The spinless Salpeter equation for two quarks of mass 0.5 GeV in a Cornell potential with a Gaussian contact term

In the continuum in three dimensions (ħ = c = 1, r in GeV⁻¹), H = 2√(p² + 0.25) + V(r), with V = −0.5/r + 0.18r − 0.6e^(−r²). Bound the lowest level E for ℓ = 0, 1 and 3. Gaps are relative to the kinetic energy, without the rest mass.

Bounds are rounded outwards (lower ones down, upper ones up). Gaps and other percentages come from the printed numbers.

Two local substitutes for the root give lower bounds. One is Herbst's inequality, which in the sector ℓ is |p| ≥ C/r with C = 2Γ(ℓ/2 + 1)²/Γ(ℓ/2 + ½)². It's applied after √(p² + 0.25) ≥ s|p| + 0.5√(1 − s²) for any s in [0, 1]. The other uses that the square root is operator monotone: for any φ(r), 0.25 + p² ≥ M = 0.25 + φ′ + (2ℓ + 2)φ/r − φ², so H ≥ V + 2√M if M ≥ 0. From above, the root lies below each tangent (0.25 + p² + μ²)/(2μ), which gives a Schrödinger operator, and Ritz's method can take it exactly in momentum space. All bounds are proved in interval arithmetic. Brackets show the gap to the best bound on the other side.

For ℓ = 0, where the kinetic energy is about 0.589 (uncertified):
- With C = 2/π and s = 0.82, V + 1.64C/r ≥ 0.4995, with its minimum at r ≈ 0.91, and the mass adds about 0.5724, so E ≥ 1.071 (81%).
- φ = 0.5/r gives M = 0.25/r² + 0.25 and E ≥ 0.787 (130%), tightest at r ≈ 0.68.
- φ = 0.114/r + 0.494r/√(0.25 + r²) gives M = 0.101004/r² + 0.25 + 1.369368/√(0.25 + r²) − 0.244036r²/(0.25 + r²) − 0.494r²/(0.25 + r²)^(3/2) and E ≥ 1.485 (11%), tightest at r ≈ 0.93 and 2.4.
- The best φ solves a Klein–Gordon problem: a validated node count shows 0.25 + p² ≥ max(1.519 − V, 0)²/4, so E ≥ 1.519 (5.3%).
- The nonrelativistic tangent μ = 0.5 adds 1 to the level of p²/0.5 + V, at most 0.7083, so E ≤ 1.709 (32%).
- The tangent μ = 0.76 adds about 1.0889 to the level of p²/0.76 + V, at most 0.5319, so E ≤ 1.621 (17%).
- The radial function e^(−0.68r) has ⟨V⟩ ≈ −0.02998 and ⟨p²⟩ = 0.4624, so Jensen's inequality would put its kinetic term below 1.6881. Its momentum density, ∝ p²/(p² + 0.4624)⁴, gives about 1.58205, so E ≤ 1.553 (5.8%).
- Polynomials of 4, 6 and 8 terms times e^(−1.5r) give E ≤ 1.55532, 1.55052 and 1.55025 (1.3 s).
So 1.519 ≤ E ≤ 1.55025, a gap of 5.3%. The last Ritz step gained 0.86% of that.

For ℓ = 1, where the kinetic energy is about 0.551 (uncertified):
- With C = π/2 and s = 0.72, V + 1.44C/r ≥ 1.1262, with its minimum at r ≈ 3.1, and the mass adds about 0.6940, so E ≥ 1.820 (49%).
- φ = 1.5/r gives M = 2.25/r² + 0.25 and E ≥ 1.787 (55%), tightest at r ≈ 3.0.
- φ = 0.306/r + 0.1798r e^(−0.1r) gives M = 0.824364/r² + 0.25 + 0.7889624e^(−0.1r) − 0.01798r e^(−0.1r) − 0.03232804r²e^(−0.2r) and E ≥ 2.077 (2.3%), tightest at r ≈ 1.3 and 3.4.
- φ = 0.34/r + 0.206r e^(−0.1r) − 0.1136r/(2 + r) gives M = 0.9044/r² + 0.25 + 0.88992e^(−0.1r) − 0.0206r e^(−0.1r) − 0.042436r²e^(−0.2r) − 0.490752/(2 + r) + 0.0468032r²e^(−0.1r)/(2 + r) + 0.1136r/(2 + r)² − 0.01290496r²/(2 + r)² and E ≥ 2.079 (1.9%), tightest at r ≈ 2.9 and 5.7.
- The best φ gives E ≥ 2.0830 (1.2%).
- The nonrelativistic tangent μ = 0.5 adds 1 to the level of p²/0.5 + V, at most 1.23045, so E ≤ 2.2305 (27%).
- The tangent μ = 0.77 adds about 1.09468 to the level of p²/0.77 + V, at most 1.02800, so E ≤ 2.1227 (7.2%).
- The radial function r e^(−0.64r) has ⟨V⟩ ≈ 0.53316 and ⟨p²⟩ = 0.4096, so Jensen's inequality would put its kinetic term below 1.62432. Its momentum density, ∝ p⁴/(p² + 0.4096)⁶, gives about 1.56529, so E ≤ 2.0985 (2.8%).
- Polynomials of 4, 6 and 8 terms times r e^(−1.2r) give E ≤ 2.089897, 2.089706 and 2.089706 (1.4 s).
So 2.0830 ≤ E ≤ 2.089706, a gap of 1.2%. The last Ritz step gained under 0.1% of that.

For ℓ = 3, where the kinetic energy is about 0.751 (uncertified):
- With C = 9π/8 and s = 0.8, V + 1.6C/r ≥ 1.9265, with its minimum at r ≈ 5.4, and the mass adds about 0.6000, so E ≥ 2.526 (27%).
- φ = 4/r gives M = 12/r² + 0.25 and E ≥ 2.505 (30%), tightest at r ≈ 5.3.
- φ = 0.2/r + 14.7r/(100 + r²) gives M = 1.36/r² + 0.25 + 126.42/(100 + r²) − 245.49r²/(100 + r²)² and E ≥ 2.715 (2.0%), tightest at r ≈ 2.4 and 6.4.
- φ = 0.28/r + 11.4r/(100 + r²) + 10.1r/(400 + r²) gives M = 1.8816/r² + 0.25 + 96.216/(100 + r²) + 85.244/(400 + r²) − 152.76r²/(100 + r²)² − 230.28r²/((100 + r²)(400 + r²)) − 122.21r²/(400 + r²)² and E ≥ 2.7223 (1.1%), tightest at r ≈ 3.4 and 6.6.
- The best φ gives E ≥ 2.7267 (0.47%).
- The nonrelativistic tangent μ = 0.5 adds 1 to the level of p²/0.5 + V, at most 1.95667, so E ≤ 2.9567 (31%).
- The tangent μ = 0.88 adds about 1.16409 to the level of p²/0.88 + V, at most 1.59287, so E ≤ 2.7570 (4.0%).
- The radial function r³ e^(−0.75r) has ⟨V⟩ ≈ 0.98606 and ⟨p²⟩ = 0.5625, so Jensen's inequality would put its kinetic term below 1.80278. Its momentum density, ∝ p⁸/(p² + 0.5625)¹⁰, gives about 1.75666, so E ≤ 2.7428 (2.1%).
- Polynomials of 4, 6 and 8 terms times r³ e^(−1.2r) give E ≤ 2.730232, 2.730228 and 2.730227 (1.7 s).
So 2.7267 ≤ E ≤ 2.730227, a gap of 0.47%. The last Ritz step gained under 0.1% of that.

The step from ℓ = 0 to ℓ = 1 is therefore between 0.532 and 0.571 GeV.